Inner projections for two particles in a three-dimensional trap, with inverse-quartic repulsion

Two particles in ℝ³ have H = ½(p₁² + p₂² + r₁² + r₂²) + V in oscillator units, with V = 50/r⁴ at distance r. E is the lowest level with relative angular momentum 2 (as for bosons) and an unexcited centre of mass.

Bounds are rounded outwards (lower ones down, upper ones up). Gaps come from the printed numbers.

Write the state as f(r) times the free r² exp(−r²/4). On f, H = 5 + K + V, and means ⟨…⟩ have the weight r⁶ exp(−r²/2). Here Krᵏ = k rᵏ − k(k + 5) rᵏ⁻², so Kr = −6/r + r and Kr² = −14 + 2r². Its levels are 0, 2, 4, … ⟨Krᵏ⟩ = 0 and ⟨r⟩ = μ = (16/5)√(2/π) ≈ 2.553231 give ⟨r⁻¹⟩ = (1/6)μ, ⟨r²⟩ = 7, ⟨r³⟩ = 8μ, ⟨r⁴⟩ = 63, ⟨r⁵⟩ = 80μ, ⟨r⁶⟩ = 693, ⟨r⁷⟩ = 960μ and ⟨r⁸⟩ = 9009.

Schwarz's inequality gives V ≥ |g⟩⟨g|/⟨g²/V⟩ for any g. Choosing g = (K − ε)f makes this weaker repulsion solvable: it lifts as many of K's levels above ε as the quadratic form G = ⟨fg⟩ + ⟨g²/V⟩ has negative directions. Try f = 1, with Kf = 0 and 1/V = r⁴/50:
⟨r⁴f²⟩ = ⟨r⁴⟩ = 63.
So G = (63/50)ε² − ε, negative from 0 to 0.794. Hence E − 5 ≥ 0.793.

At ε = 1.202, one level must be lifted:
f = 1 − 0.75r − 0.06r²
g = 4.5/r − 0.362 + 0.1515r − 0.04788r²
⟨fg⟩ ≈ ⟨4.5/r − 3.737 + 0.153r − 0.139785r² + 0.02682r³ + 0.0028728r⁴⟩ ≈ −1.6811
⟨g²/V⟩ ≈ ⟨0.405r² − 0.06516r³ + 0.0298909r⁴ − 0.0108121r⁵ + 0.00115235r⁶ − 0.000290153r⁷ + 0.0000458499r⁸⟩ ≈ 1.6792.
G ≈ −0.0019 < 0, so E − 5 ≥ 1.202. Bazley's projection on 1, 2, 4, 8 and 16 of K's eigenfunctions gives 0.793, 1.154, 1.2105, 1.21134 and 1.212238.

Building f from the first n of 1, r, r², …, with Rayleigh–Ritz in the same, encloses E − 5. Gaps are relative to V's shift of this level, about 1.21.
n | lower | upper | gap | time
2 | 1.189 | 1.277 | 7.3% | 7 ms
3 | 1.202 | 1.222 | 1.7% | 10 ms
4 | 1.2093 | 1.2132 | 0.32% | 10 ms
6 | 1.21222 | 1.21259 | 0.031% | 20 ms
8 | 1.212255 | 1.212329 | 0.0061% | 30 ms
12 | 1.2123056 | 1.2123085 | 0.00024% | 60 ms
16 | 1.21230637 | 1.21230665 | 2.3×10⁻⁵% | 0.11 s
24 | 1.2123065034 | 1.2123065062 | 2.3×10⁻⁷% | 0.25 s
So 6.2123065034 ≤ E ≤ 6.2123065062.